A lower bound worked in full for silole (C₄H₆Si) with Si–H at 2.9 Å, (4e, 4o)

The model geometry is C2v, with these bond lengths in Å: C1–C2, C3–C4 1.34; C1–C4 1.46; Si–C2, Si–C3 1.89; C1–H1, C4–H6 1.08; C2–H2, C3–H5 1.08; Si–H3, Si–H4 1.46. Angles: C3–Si–C2 89°, H3–Si–C2 113°, H2–C2–Si 128°, H1–C1–C2 124°. Dihedrals: C3–Si–C2–C1 0°, H3–Si–C2–C1 about 115°, H2–C2–Si–C3 180°, H1–C1–C2–Si 180°. From there Si–H3 and Si–H4 are set to 2.9 Å, the pieces moving rigidly. H is the Coulomb Hamiltonian of 4 electrons in the 4 natural orbitals of a ¹A₁ CASSCF/6-31G solution, with 20 inner orbitals (10 a₁, 1 a₂, 2 b₁, 7 b₂) kept full.

Orbitals (C2v labels; main atomic weights):
1 (a₁): σ(Si–H); Si 3p 38%, H3/H4 1s 32%
2 (b₁): σ(Si–H); H3/H4 1s 71%, Si 3p 26%
3 (a₁): σ*(Si–H); H3/H4 1s 67%, Si 3p 16%
4 (b₁): σ*(Si–H); Si 3p 62%, H3/H4 1s 29%

With E_pq = Σ_σ a†_pσ a_qσ, and leaving out the constant energy of the nuclei and inner orbitals, H = Σ h_pq E_pq + ½ Σ (pq|rs)(E_pq E_rs − δ_qr E_ps). The integrals below, rounded to whole millihartrees (mEh), define this finite model, whose lower bounds say nothing about the continuum. Those not related to them by permutation symmetry are zero.
h₁₁ = −1099, h₂₂ = −1016, h₃₃ = −983, h₄₄ = −893, h₁₃ = 37, h₂₄ = −2
(11|11) = 305, (22|22) = 290, (33|33) = 310, (44|44) = 291, (11|22) = 257, (11|33) = 281, (11|44) = 271, (22|33) = 292, (22|44) = 254, (33|44) = 262
(12|12) = 82, (13|13) = 87, (14|14) = 32, (23|23) = 122, (24|24) = 72, (34|34) = 75
(11|13) = −41, (11|24) = −12, (12|14) = 18, (12|23) = 88, (12|34) = 76, (13|22) = 41, (13|24) = 68, (13|33) = 22, (13|44) = −23, (14|23) = 47, (14|34) = 20, (22|24) = 44, (23|34) = 86, (24|33) = 43, (24|44) = −23

Enclose its lowest singlet energy E by a trial state and a certificate short enough to check.

Energy bounds are rounded outwards (lower ones down, upper ones up), and floors on eigenvalues and the certificate's constant are rounded down. Gaps come from the printed energies.

The determinant Φ with occupations |2200⟩ has E₀ = 2h₁₁ + 2h₂₂ + (11|11) + (22|22) + 4(11|22) − 2(12|12) = −2771. These orthogonal functions have its spin:
E₃₂²Φ/2, with coupling to Φ (23|23) = 122, lies −2h₂₂ + 2h₃₃ − (22|22) + (33|33) − 4(11|22) + 4(11|33) + 2(12|12) − 2(13|13) = 172 above it
E₃₁E₄₂Φ, with squared norm 4 and coupling to Φ 4(13|24) − 2(14|23) = 178
E₄₁²Φ/2, with coupling to Φ (14|14) = 32
E₃₁²E₄₂²Φ/4, with coupling to Φ 0
E₄₂Φ, with squared norm 2 and coupling to Φ 2h₂₄ + 4(11|24) − 2(12|14) + 2(22|24) = 0
On Φ and these, H − E₀ has the lower triangle [0; 122, 172; 178, −246, 1602; 32, 0, −246, 406; 0, 32, 178, 122, 518; 0, 172, −160, −36, 0, 474]. The coefficients 1, −0.65, −0.18, −0.17, 0.12, 0.11 give E ≤ −2771 − 191.2492/1.6196 ≤ −2889.08. Full CI, which is numerically exact, gives E ≤ −2918.088, so the correlation energy E₀ − E is 147.088 mEh.

On 4 electrons, H is a sum over pairs of K = (h + h′)/3 + v, where h and h′ act on the pair's two electrons and v is their repulsion. A singlet has on average 3 singlet and 3 triplet pairs. Each costs at least K's lowest eigenvalue for its spin (the D condition). The normalized pair 11 has 2×(−1099)/3 + 305 = −427.7, and 12 has (−1099 − 1016)/3 + 257 ± 82. Here are K's blocks, as rounded lower triangles, each with a floor on its eigenvalues that was proved by exact elimination.
Singlet 11, 13, 22, 24, 33, 44: [−427.7; −40.5, −326.0; 82.0, 124.5, −387.3; 25.5, 123.0, 61.3, −310.3; 87.0, 48.6, 122.0, 121.6, −345.3; 32.0, 28.3, 72.0, −33.5, 75.0, −304.3] ≥ −560.1
Singlet 12, 14, 23, 34: [−366.0; 5.3, −361.0; 141.3, 144.0, −252.3; 115.0, 9.3, 128.3, −288.3] ≥ −514.4
Triplet 12, 14, 23, 34: [−530.0; −30.7, −425.0; 34.7, 8.0, −496.3; 21.0, −30.7, 43.7, −438.3] ≥ −560.0
Triplet 13, 24: [−500.0; 29.0, −454.3] ≥ −514.1
So E ≥ −3×560.1 − 3×560.0 = −3360.3, a gap of 301% of the correlation energy.

Holes give the Q condition. The full shell has the Fock elements F₁₁ = −1099 + 305 + 2×257 − 82 + 2×281 − 87 + 2×271 − 32 = 623, F₂₂ = −1016 + 290 + 2×257 − 82 + 2×292 − 122 + 2×254 − 72 = 604, F₃₃ = −983 + 310 + 2×281 − 87 + 2×292 − 122 + 2×262 − 75 = 713, F₄₄ = −893 + 291 + 2×271 − 32 + 2×254 − 72 + 2×262 − 75 = 793, F₁₃ = −54 and F₂₄ = −23, and the energy tr(h + F) = −1258. Its 4 holes have −F for h and the same repulsion, and form 3 singlet and 3 triplet pairs.
Singlet 11, 13, 22, 24, 33, 44: [−110.3; −32.5, −77.3; 82.0, 124.5, −112.7; 25.5, 123.0, 73.1, −139.7; 87.0, 56.6, 122.0, 121.6, −165.3; 32.0, 28.3, 72.0, −21.7, 75.0, −237.7] ≥ −339.7
Singlet 12, 14, 23, 34: [−70.0; 13.7, −169.0; 147.0, 144.0, −25.0; 115.0, 15.0, 136.7, −165.0] ≥ −299.4
Triplet 12, 14, 23, 34: [−234.0; −22.3, −233.0; 29.0, 8.0, −269.0; 21.0, −25.0, 35.3, −315.0] ≥ −340.4
Triplet 13, 24: [−251.3; 29.0, −283.7] ≥ −300.8
So E ≥ −1258 − 3×339.7 − 3×340.4 = −3298.3, a gap of 258%.

Subtracting squares first does better. Let γ_pq = ⟨E_pq⟩ and Γ_pq,rs = Σ_στ ⟨a†_pσ a†_qτ a_sτ a_rσ⟩ = Γ_qp,sr = Γ_rs,pq in a real state, so that ⟨H⟩ = Σ h_pq γ_pq + ½ Σ (pr|qs) Γ_pq,rs. ‖B‖² is ⟨B†B⟩ summed over any spin components, and P†_pq = a†_p↑a†_q↓ + a†_q↑a†_p↓ (one term if p = q).
s₁ = ‖P†₂₃ + 0.81P†₁₂ + 0.42P†₃₄ + 0.34P†₁₄‖² = 3.8962 − 0.7717γ₁₁ − 1.6561γ₂₂ − 1.1764γ₃₃ − 0.292γ₄₄ − 1.9056γ₁₃ − 1.3908γ₂₄ + 0.6561Γ₁₂,₁₂ + 0.6561Γ₁₂,₂₁ + 0.1156Γ₁₄,₁₄ + 0.1156Γ₁₄,₄₁ + Γ₂₃,₂₃ + Γ₂₃,₃₂ + 0.1764Γ₃₄,₃₄ + 0.1764Γ₃₄,₄₃ + 0.5508Γ₁₂,₁₄ + 1.62Γ₁₂,₂₃ + 1.62Γ₁₂,₃₂ + 0.6804Γ₁₂,₃₄ + 0.5508Γ₁₂,₄₁ + 0.6804Γ₁₂,₄₃ + 0.68Γ₁₄,₂₃ + 0.68Γ₁₄,₃₂ + 0.2856Γ₁₄,₃₄ + 0.2856Γ₁₄,₄₃ + 0.84Γ₂₃,₃₄ + 0.84Γ₂₃,₄₃
s₂ = ‖P†₁₁ + 0.7P†₂₂ + 0.54P†₃₃ + 0.28P†₄₄‖² = 1.86 − γ₁₁ − 0.49γ₂₂ − 0.2916γ₃₃ − 0.0784γ₄₄ + 0.5Γ₁₁,₁₁ + 0.245Γ₂₂,₂₂ + 0.1458Γ₃₃,₃₃ + 0.0392Γ₄₄,₄₄ + 0.7Γ₁₁,₂₂ + 0.54Γ₁₁,₃₃ + 0.28Γ₁₁,₄₄ + 0.378Γ₂₂,₃₃ + 0.196Γ₂₂,₄₄ + 0.1512Γ₃₃,₄₄
s₃ = ‖E₁₃ + 0.93E₂₄ + 0.59E₃₁ + 0.58E₄₂‖² = 0.3481γ₁₁ + 0.3364γ₂₂ + γ₃₃ + 0.8649γ₄₄ + 1.3481Γ₁₃,₃₁ + 1.2013Γ₂₄,₄₂ + 1.18Γ₁₁,₃₃ + 2.2574Γ₁₂,₃₄ + 2.5444Γ₁₄,₃₂ + 1.0788Γ₂₂,₄₄
s₄ = ‖E₃₄ + 0.92E₁₂ + 0.52E₂₁ + 0.5E₄₃‖² = 0.2704γ₁₁ + 0.8464γ₂₂ + 0.25γ₃₃ + γ₄₄ + 1.1168Γ₁₂,₂₁ + 1.25Γ₃₄,₄₃ + 0.9568Γ₁₁,₂₂ + 1.96Γ₁₃,₂₄ + 2.36Γ₁₄,₂₃ + Γ₃₃,₄₄
s₅ = ‖P†₂₂ + 0.8P†₁₃ + 0.53P†₂₄ + 0.47P†₃₃‖² = 3.0627 − 0.64γ₁₁ − 1.2809γ₂₂ − 0.8609γ₃₃ − 0.2809γ₄₄ − 0.752γ₁₃ − 1.06γ₂₄ + 0.64Γ₁₃,₁₃ + 0.64Γ₁₃,₃₁ + 0.5Γ₂₂,₂₂ + 0.2809Γ₂₄,₂₄ + 0.2809Γ₂₄,₄₂ + 0.11045Γ₃₃,₃₃ + 1.6Γ₁₃,₂₂ + 0.848Γ₁₃,₂₄ + 0.752Γ₁₃,₃₃ + 0.848Γ₁₃,₄₂ + 1.06Γ₂₂,₂₄ + 0.47Γ₂₂,₃₃ + 0.4982Γ₂₄,₃₃
s₆ = ‖P†₁₁ − 0.97P†₁₃‖² = 2.8818 − 1.9409γ₁₁ − 0.9409γ₃₃ + 1.94γ₁₃ + 0.5Γ₁₁,₁₁ + 0.9409Γ₁₃,₁₃ + 0.9409Γ₁₃,₃₁ − 1.94Γ₁₁,₁₃
s₇ = ‖E₁₄ − 0.57E₁₂ − 0.4E₂₃ − 0.29E₃₄‖² = 0.3249γ₂₂ + 0.16γ₃₃ + 1.0841γ₄₄ − 1.14γ₂₄ + 0.3249Γ₁₂,₂₁ + Γ₁₄,₄₁ + 0.16Γ₂₃,₃₂ + 0.0841Γ₃₄,₄₃ − 1.14Γ₁₂,₄₁ + 0.456Γ₁₃,₂₂ − 0.8Γ₁₃,₄₂ + 0.3306Γ₁₄,₂₃ − 0.58Γ₁₄,₄₃ + 0.232Γ₂₄,₃₃

In ⟨H⟩ − 81.4s₁ − 52s₂ − 17s₃ − 24s₄ − 85s₅ − 8.3s₆ − 6s₇, these coefficients change:
constant: −3.8962×81.4 − 1.86×52 − 3.0627×85 − 2.8818×8.3 ≥ −698.12
γ₁₁: −1099 + 0.7717×81.4 + 52 − 0.3481×17 − 0.2704×24 + 0.64×85 + 1.9409×8.3 ≈ −926.08
γ₂₂: −1016 + 1.6561×81.4 + 0.49×52 − 0.3364×17 − 0.8464×24 + 1.2809×85 − 0.3249×6 ≈ −774.82
γ₃₃: −983 + 1.1764×81.4 + 0.2916×52 − 17 − 0.25×24 + 0.8609×85 + 0.9409×8.3 − 0.16×6 ≈ −815.05
γ₄₄: −893 + 0.292×81.4 + 0.0784×52 − 0.8649×17 − 24 + 0.2809×85 − 1.0841×6 ≈ −886.49
γ₁₃: 74 + 1.9056×81.4 + 0.752×85 − 1.94×8.3 ≈ 276.93
γ₂₄: −4 + 1.3908×81.4 + 1.06×85 + 1.14×6 ≈ 206.15
Γ₁₁,₁₁: 152.5 − 0.5×52 − 0.5×8.3 = 122.35
Γ₁₂,₁₂: 257 − 0.6561×81.4 ≈ 203.59
Γ₁₂,₂₁: 82 − 0.6561×81.4 − 1.1168×24 − 0.3249×6 ≈ −0.16
Γ₁₃,₁₃: 281 − 0.64×85 − 0.9409×8.3 ≈ 218.79
Γ₁₃,₃₁: 87 − 1.3481×17 − 0.64×85 − 0.9409×8.3 ≈ 1.87
Γ₁₄,₁₄: 271 − 0.1156×81.4 ≈ 261.59
Γ₁₄,₄₁: 32 − 0.1156×81.4 − 6 ≈ 16.59
Γ₂₂,₂₂: 145 − 0.245×52 − 0.5×85 = 89.76
Γ₂₃,₂₃: 292 − 81.4 = 210.6
Γ₂₃,₃₂: 122 − 81.4 − 0.16×6 = 39.64
Γ₂₄,₂₄: 254 − 0.2809×85 ≈ 230.12
Γ₂₄,₄₂: 72 − 1.2013×17 − 0.2809×85 ≈ 27.7
Γ₃₃,₃₃: 155 − 0.1458×52 − 0.11045×85 ≈ 138.03
Γ₃₄,₃₄: 262 − 0.1764×81.4 ≈ 247.64
Γ₃₄,₄₃: 75 − 0.1764×81.4 − 1.25×24 − 0.0841×6 ≈ 30.14
Γ₄₄,₄₄: 145.5 − 0.0392×52 ≈ 143.46
Γ₁₁,₁₃: −82 + 1.94×8.3 ≈ −65.9
Γ₁₁,₂₂: 82 − 0.7×52 − 0.9568×24 ≈ 22.64
Γ₁₁,₃₃: 87 − 0.54×52 − 1.18×17 = 38.86
Γ₁₁,₄₄: 32 − 0.28×52 = 17.44
Γ₁₂,₁₄: −24 − 0.5508×81.4 ≈ −68.84
Γ₁₂,₂₃: 176 − 1.62×81.4 ≈ 44.13
Γ₁₂,₃₂: 82 − 1.62×81.4 ≈ −49.87
Γ₁₂,₃₄: 136 − 0.6804×81.4 − 2.2574×17 ≈ 42.24
Γ₁₂,₄₁: 36 − 0.5508×81.4 + 1.14×6 ≈ −2
Γ₁₂,₄₃: 94 − 0.6804×81.4 ≈ 38.62
Γ₁₃,₂₂: 176 − 1.6×85 − 0.456×6 ≈ 37.26
Γ₁₃,₂₄: 152 − 1.96×24 − 0.848×85 = 32.88
Γ₁₃,₃₃: 44 − 0.752×85 = −19.92
Γ₁₃,₄₂: 94 − 0.848×85 + 0.8×6 = 26.72
Γ₁₄,₂₃: 152 − 0.68×81.4 − 2.36×24 − 0.3306×6 ≈ 38.02
Γ₁₄,₃₂: 136 − 0.68×81.4 − 2.5444×17 ≈ 37.39
Γ₁₄,₃₄: −46 − 0.2856×81.4 ≈ −69.25
Γ₁₄,₄₃: 40 − 0.2856×81.4 + 0.58×6 ≈ 20.23
Γ₂₂,₂₄: 88 − 1.06×85 = −2.1
Γ₂₂,₃₃: 122 − 0.378×52 − 0.47×85 ≈ 62.39
Γ₂₂,₄₄: 72 − 0.196×52 − 1.0788×17 ≈ 43.47
Γ₂₃,₃₄: 172 − 0.84×81.4 ≈ 103.62
Γ₂₃,₄₃: 86 − 0.84×81.4 ≈ 17.62
Γ₂₄,₃₃: 172 − 0.4982×85 − 0.232×6 ≈ 128.26
Γ₃₃,₄₄: 75 − 0.1512×52 − 24 ≈ 43.14
Sharing each, unrounded, among its equal moments gives new integrals, and a new K.
Singlet 11, 13, 22, 24, 33, 44: [−372.69; 18.68, −359.71; 22.64, 26.35, −337.03; 25.46, 29.80, 47.11, −295.94; 38.86, 51.19, 62.39, 90.69, −267.31; 17.44, 28.28, 43.47, 16.06, 43.14, −304.07] ≥ −387.00
Singlet 12, 14, 23, 34: [−363.53; −1.06, −326.01; 43.29, 37.71, −279.72; 40.43, 21.65, 94.98, −289.40] ≥ −386.94
Triplet 12, 14, 23, 34: [−363.21; 0.94, −359.19; 0.84, 0.32, −359.00; 1.81, 1.42, 8.64, −349.67] ≥ −364.23
Triplet 13, 24: [−363.46; 3.08, −351.35] ≥ −364.20
So E ≥ −698.12 − 3×387.00 − 3×364.23 = −2951.81, a gap of 23%, and with the short trial state −2951.81 ≤ E ≤ −2889.08.

What each square buys, with the weights optimized afresh each time:
square | E ≥ with those up to it | E ≥ with all but it
s₁ | −3119 | −3111.3
s₂ | −3078.5 | −2992.3
s₃ | −3036.0 | −3007.0
s₄ | −3014.9 | −3010.9
s₅ | −2966.3 | −3007.5
s₆ | −2956.1 | −2957.9
s₇ | −2951.3 | −2956.1

A semidefinite program over all squares of aa, a†a† and a†a (DQG) certifies −2918.695 (a gap of 0.41%, in 0.02 s). Adding T1 and T2′, the sums of two squares of cubic operators whose three-electron terms cancel, gives −2918.089 (exact but for rounding).